Random isotopes in a harmonic square lattice with diagonals: the zero-point energy

Atoms of mass 1 on the infinite square lattice with diagonals (both diagonals of every square are bonds) have one displacement x each. A site has 4 side bonds and 4 diagonal bonds. A bond costs ½K(x_i − x_j)², with K = 1 (side) and 3 (diagonal), and each site has a tether ½x². Independently, with probability 1/5, each atom has its mass multiplied by 4.
Bound the quantum ground-state energy per atom, e, with ħ = 1.

Bounds and ranges, including those in percent, are rounded outwards (lower ends down, upper ends up). Gaps and other percentages come from the printed bounds.

Let ξ = 1 or 1/4 be the factor on an atom's inverse mass, so that ξ_k = ⟨ξᵏ⟩ = 0.85, 13/16, 0.803125, 205/256. With D the force-constant matrix in mass-weighted coordinates, e = ½ tr √D per atom. This is 2.016082 to 2.016083 if every ξ = 1, and 1.008041 to 1.008042 if every ξ = 1/4. It is jointly concave in the ξ's and, as a trace norm, jointly convex in their square roots. By Jensen's inequality, the uniform crystal with ξ = 0.85 gives e ≤ 1.85874, and that with ξ = 0.81 = ⟨√ξ⟩² gives e ≥ 1.81447. The latter is also the energy of two pure domains, up to rounding.

At most μ₀ = 1 mode per atom can have ω > 0. The moments μ_k = tr Dᵏ per atom are sums over closed walks on the atoms. Staying has the weight 17/m, and stepping along a bond −K/m. Using one atom j times brings a factor ξ_j:
μ₁ = 17ξ₁ = 14.45
μ₂ = 289ξ₂ + 40ξ₁² = 263.7125
μ₃ = 4913ξ₃ + 2040ξ₁ξ₂ − 72ξ₁³ = 5310.411125
μ₄ = 83521ξ₄ + 46240ξ₁ξ₃ + 23448ξ₂² − 2352ξ₁²ξ₂ + 1376ξ₁⁴ ≈ 113265.0

Now 2e sums ω over the modes, and μ_k sums ω²ᵏ. By Hölder's inequality, e ≤ ½√(μ₀μ₁) ≤ 1.9007 and e ≥ ½√(μ₁³/μ₂) ≥ 1.6912. Polynomials that are nonnegative for ω ≥ 0 and have no odd power beyond ω, summed over the modes, do better:
(ω − 3)²(ω − 5)²(ω² + 16ω + 79) = ω⁶ − 83ω⁴ + 3811ω² − 15360ω + 17775 ≥ 0, so 30720e ≤ 17775μ₀ + 3811μ₁ − 83μ₂ + μ₃, or e ≤ 1.8316.
ω(ω − 3)²(ω − 5)²(79ω³ + 1264ω² + 7201ω + 15360) = 79ω⁸ − 5597ω⁶ + 145549ω⁴ − 2066175ω² + 3456000ω ≥ 0, so 6912000e ≥ 2066175μ₁ − 145549μ₂ + 5597μ₃ − 79μ₄, or e ≥ 1.7719.

Such polynomials with n double roots need the moments up to μ_2n, and the best roots are Gauss nodes. The moments are exact, from an expansion in the fluctuations of ξ with the listed number of terms.
n | μ_2n/μ_(2n−1) | terms | e ≥ | e ≤ | gap/upper bound | seconds from n − 1 to n
2 | 21.3 | 1114 | 1.778 | 1.828 | 2.7% | 0.007
3 | 22.9 | 10394 | 1.8043 | 1.8184 | 0.78% | 0.03
4 | 24.0 | 86296 | 1.8116 | 1.8168 | 0.29% | 0.2
5 | 24.8 | 680478 | 1.81387 | 1.81629 | 0.13% | 2
The moments haven't caught up with the lower bound from uniform crystals, and 1.81447 ≤ e ≤ 1.81629.

The random mixture lies at most 0.11% above two pure domains. At other probabilities, with n = 4 or the domains for the lower bound:
probability | μ₁ | μ₂ | e ≥ | e ≤ | excess over domains
0.1 | 15.725 | 296.13125 | 1.91527 (domains) | 1.91672 | at most 0.076%
0.25 | 13.8125 | 247.67 | 1.76407 (domains) | 1.76674 | at most 0.16%
0.5 | 10.625 | 169.15625 | 1.5120 (domains) | 1.5157 | at most 0.25%
0.75 | 7.4375 | 93.453125 | 1.26005 (domains) | 1.26293 | at most 0.23%
0.9 | 5.525 | 49.38125 | 1.10884 (domains) | 1.11080 | at most 0.18%